Building the Kantorovich potential of four electrons on 9 sites of a triangular lattice

A finite lattice model has four electrons, at most one per site. Along two unit vectors at 60°, the sites are A (4,0), B (3,1), C (5,1), D (2,2), E (3,2), F (4,2), G (5,2), H (1,3), J (0,4):

      A
     B   C
    D E F G
   H
  J

The Coulomb pair energy 60/r is rounded to w = 60, 35, 30, 23, 20, 17, 17, 15, 14 at squared distances r² = 1, 3, 4, 7, 9, 12, 13, 16, 19. The mean occupations are ρ = A 0.5, B 0.4, C 0.3, D 0.6, E 0.6, F 0.3, G 0.5, H 0.6, J 0.2. A plan is a mixture of configurations (lists of occupied sites) with these means, and V is the least mean repulsion of any plan. No quantum state with these occupations has less.

The pair energies are
   B  C  D  E  F  G  H  J
A 60 35 30 35 30 23 20 15
B    30 60 60 35 23 30 20
C       23 35 60 60 17 14
D          60 30 20 60 30
E             60 30 35 23
F                60 23 17
G                   17 14
H                      60

Given any potential u on the sites, call a configuration's repulsion minus its sum of u its net energy. If c is the lowest of the 126 net energies, averaging gives V ≥ c + Σ u_i ρ_i. Start from the Hartree potential Σ_{j≠i} w_ij ρ_j, rounded: u = A 109, B 155, C 125, D 143, E 147, F 148, G 100, H 112, J 100. The lowest is BDFJ, with c = 192 − 155 − 143 − 148 − 100 = −354, so V ≥ −354 + 509.6 = 155.6.

If every lowest configuration has at most k electrons in a set S, but ρ(S) > k, raising u on S by δ gains δ(ρ(S) − k), until a fuller configuration ties. Each step scans many sets for an S with a large gain. It lists the configurations that are lowest, then one that ties with them soonest and its present net energy.
1. S = DEH has ρ = 1.8 but gets 1 from BDFJ. BCEH has 2 there, at 207 − 155 − 125 − 147 − 112 = −332, so δ = 22. Now u = (109, 155, 125, 165, 169, 148, 100, 134, 100), c = −376, V ≥ 173.2.
2. S = ADEGH has ρ = 2.8 but gets at most 2 from BCEH, BDFJ. AEGH has 4 there, at 160 − 109 − 169 − 100 − 134 = −352, so δ = 24/2 = 12. Now u = (121, 155, 125, 177, 181, 148, 112, 146, 100), c = −400, V ≥ 182.8.
3. S = ABCDG has ρ = 2.3 but gets 2 from AEGH, BCEH. ADEG has 3 there, at 198 − 121 − 177 − 181 − 112 = −393, so δ = 7. Now u = (128, 162, 132, 184, 181, 148, 119, 146, 100), c = −414, V ≥ 184.9.
4. S = CFG has ρ = 1.1 but gets 1 from ADEG, AEGH, BCEH. CDFH has 2 there, at 213 − 132 − 184 − 148 − 146 = −397, so δ = 17. Now u = (128, 162, 149, 184, 181, 165, 136, 146, 100), c = −431, V ≥ 186.6.
5. S = ABCFGJ has ρ = 2.2 but gets 2 from ADEG, AEGH, BCEH, CDFH. BCFH has 3 there, at 195 − 162 − 149 − 165 − 146 = −427, so δ = 4. Now u = (132, 166, 153, 184, 181, 169, 140, 146, 104), c = −439, V ≥ 187.4.
6. S = ABCDGHJ has ρ = 3.1 but gets 3 from ADEG, AEGH, BCEH, BCFH, CDFH. ADGH has 4 there, at 170 − 132 − 184 − 140 − 146 = −432, so δ = 7. Now u = (139, 173, 160, 191, 181, 169, 147, 153, 111), c = −460, V ≥ 188.1.
7. S = J has ρ = 0.2 but gets none from ADEG, ADGH, AEGH, BCEH, BCFH, CDFH. ADFJ has 1 there, at 152 − 139 − 191 − 169 − 111 = −458, so δ = 2. Now u = (139, 173, 160, 191, 181, 169, 147, 153, 113), c = −460, V ≥ 188.5.
8. S = BDEFGHJ has ρ = 3.2 but gets 3 from ADEG, ADFJ, ADGH, AEGH, BCDJ, BCEH, BCFH, CDEJ, CDFH. BEGH has 4 there, at 195 − 173 − 181 − 147 − 153 = −459, so δ = 1. Now u = (139, 174, 160, 192, 182, 170, 148, 154, 114), c = −463, V ≥ 188.7.

The lowest configurations can now be mixed into ρ, and such a plan attains the bound:
probability | configuration | repulsion | sum of u
0.2 | ADEG | 30 + 35 + 23 + 60 + 20 + 30 = 198 | 661
0.2 | ADFJ | 30 + 30 + 15 + 30 + 30 + 17 = 152 | 615
0.2 | BCEH | 30 + 60 + 30 + 35 + 17 + 35 = 207 | 670
0.2 | BEGH | 60 + 23 + 30 + 30 + 35 + 17 = 195 | 658
0.1 | ADGH | 30 + 23 + 20 + 20 + 60 + 17 = 170 | 633
0.1 | CDFH | 23 + 60 + 17 + 30 + 60 + 23 = 213 | 676
Hence V = 0.2·198 + 0.2·152 + 0.2·207 + 0.2·195 + 0.1·170 + 0.1·213 = 188.7, which is 65.76 below the mean field, Σ_{i<j} w_ij ρ_i ρ_j = 254.46. Relative to that 65.76, the gap was 50% initially, 9.0% after step 2, 3.2% after step 4, 0.91% after step 6 and 0.30% after step 7.

Other starting points would have given:
trial potential | u, rounded | lowest | V ≥ | gap
zero | 0, 0, 0, 0, 0, 0, 0, 0, 0 | ADGJ | 132 | 86%
the Fermi–Amaldi potential, 3/4 of Σ_{j≠i} w_ij ρ_j | 82, 116, 94, 107, 110, 111, 75, 84, 75 | ADFJ | 159 | 45%
the potential of ρ less the one unit of charge nearest the site (its own first) | 82, 119, 83, 119, 123, 106, 70, 88, 58 | ADFJ | 176.9 | 18%